Classical spins with Kitaev, Dzyaloshinskii–Moriya and pseudo-dipolar terms on the triangular lattice, with J₁, K₁, D₁ and P₂

The infinite triangular lattice consists of the integer points (x, y), with metric R² = x² + xy + y². Each site has a classical unit vector S in three dimensions, and each pair of class 1 has the energy J₁ S·S′ + K₁ S_γS′_γ + D₁ n·(S×S′) and each pair of class 2 has the energy P₂(n·S)(n·S′). For the separation (x, y) from S to S′, n is the shortest integer vector along (x + y, −x, −y), and γ is the axis on which n vanishes.

class | R² | example | pairs per site
1 | 1 | (0,0) to (1,0) | 3
2 | 3 | (0,0) to (1,1) | 3

Bound the ground-state energy per site, E₀, for (J₁, K₁, D₁, P₂) = (−4, 5, −2, 2), (−1, −5, −5, −1), (5, −4, 6, 1) and (6, 3, −2, 2).

Decimal bounds, including those on singular values, are rounded outwards (lower ones down, upper ones up). Gaps come from the printed bounds.

The Luttinger–Tisza method relaxes |S| = 1 on every site to ⟨|S|²⟩ = 1 on average. The energy is then a quadratic form in Fourier modes, so E₀ ≥ min λ(k), where λ is the lowest eigenvalue of Λ = ½ Σ M e^(ik·r), summed over the separations r, with M the matrix of a bond S·MS′. Here k·r = ux + vy. The nonzero upper entries are
Λ(x,x) = J₁(cos u + cos(u−v) + cos v) + K₁ cos(u−v) + P₂(cos(2u−v) + 4cos(u+v) + cos(u−2v))
Λ(x,y) = D₁(i sin(u−v) − i sin v) − P₂(2cos(2u−v) + 2cos(u+v) − cos(u−2v))
Λ(x,z) = D₁(i sin u + i sin(u−v)) + P₂(cos(2u−v) − 2cos(u+v) − 2cos(u−2v))
Λ(y,y) = J₁(cos u + cos(u−v) + cos v) + K₁ cos v + P₂(4cos(2u−v) + cos(u+v) + cos(u−2v))
Λ(y,z) = D₁(i sin u + i sin v) − P₂(2cos(2u−v) − cos(u+v) + 2cos(u−2v))
Λ(z,z) = J₁(cos u + cos(u−v) + cos v) + K₁ cos u + P₂(cos(2u−v) + cos(u+v) + 4cos(u−2v))

Symmetric points of the zone, with some exact eigenvalues, are:
k₁ = (0°, 0°): 3J₁ + K₁, 3J₁ + K₁ + 9P₂ (×2)
k₂ = (180°, 0°): −J₁ − K₁ − 9P₂, and two more
k₃ = (−120°, 120°): (−3J₁ − K₁)/2, (18P₂ − 3J₁ − K₁)/2 (×2)

For (−4, 5, −2, 2), the largest singular value of M is at most 5.702 in class 1 and 12 in class 2, so term by term E₀ ≥ −3·5.702 − 3·12 ≥ −53.11.
In floating point, λ = −7, −19, 7/2 at the symmetric points. The least found is −19, at k₂. A grid of N steps along each reciprocal period misses at most B(2π/N)²/8, where B sums bounds on Λ's second derivatives in those phases. With B = 184, the grids N = 8, 64, 8192 (refined only where needed, in interval arithmetic) each have the least λ = −19, and so prove E₀ ≥ −33.2, −19.23, −19.0001.
Collinear spins with periods (1,0), (−1,2), pointing along [−1,1,0] at (0,0); [1,−1,0] at (0,1), have energies per site, coupling by coupling, of (4, −5, 0, −18) and E = −19. So −19.0001 ≤ E₀ ≤ −19. Relative to the size of the upper bound, the gaps were 180% (terms) and 0.00053% (Luttinger–Tisza, all from the grid and rounding).

For (−1, −5, −5, −1), the largest singular value of M is at most 10.390 in class 1 and 6 in class 2, so term by term E₀ ≥ −3·10.390 − 3·6 ≥ −49.17.
Here λ = −17, −6.1789, −5 at the symmetric points. The least found is −18.7445, at k = (54.7°, 27.3°). With B = 104, the grids N = 8, 64, 8192 have the least λ = −18.5379, −18.7416, −18.74449, and so prove E₀ ≥ −26.6, −18.87, −18.7445. The eigenvector there is elliptical, with axis ratio 0.72.
Coplanar spins, optimized in the 13-site cell with periods (1,1), (−6,7) (directions not listed), have energies (−2.3057, −3.5599, −8.8988, −3.8121) and E ≤ −18.5765. So −18.7445 ≤ E₀ ≤ −18.5765. The gaps were 165% (terms) and 0.90% (Luttinger–Tisza).

For (5, −4, 6, 1), the largest singular value of M is 11 in class 1 and 6 in class 2, so term by term E₀ ≥ −3·11 − 3·6 = −51.
Here λ = 11, −10, −11/2 at the symmetric points. The least found is −14.7344, at k = (129.3°, 0°). With B = 124, the grids N = 8, 64, 8192 have the least λ = −14.6490, −14.7344, −14.7344, and so prove E₀ ≥ −24.3, −14.89, −14.7345.
Coplanar spins, optimized in the 25-site cell with periods (1,0), (−12,25) (directions not listed), have energies (−1.3726, 0.3587, −10.6064, −3.1087) and E ≤ −14.7290. So −14.7345 ≤ E₀ ≤ −14.7290. The gaps were 246% (terms) and 0.037% (Luttinger–Tisza).

For (6, 3, −2, 2), the largest singular value of M is at most 9.516 in class 1 and 12 in class 2, so term by term E₀ ≥ −3·9.516 − 3·12 ≥ −64.55.
Here λ = 21, −27, −21/2 at the symmetric points. The least found is −27, at k₂. With B = 192, the grids N = 8, 64, 8192 each have the least λ = −27, and so prove E₀ ≥ −41.9, −27.24, −27.0001.
Collinear spins with periods (1,0), (−1,2), pointing along [−1,1,0] at (0,0); [1,−1,0] at (0,1), have energies (−6, −3, 0, −18) and E = −27. So −27.0001 ≤ E₀ ≤ −27. The gaps were 139% (terms) and 0.00037% (Luttinger–Tisza, all from the grid and rounding).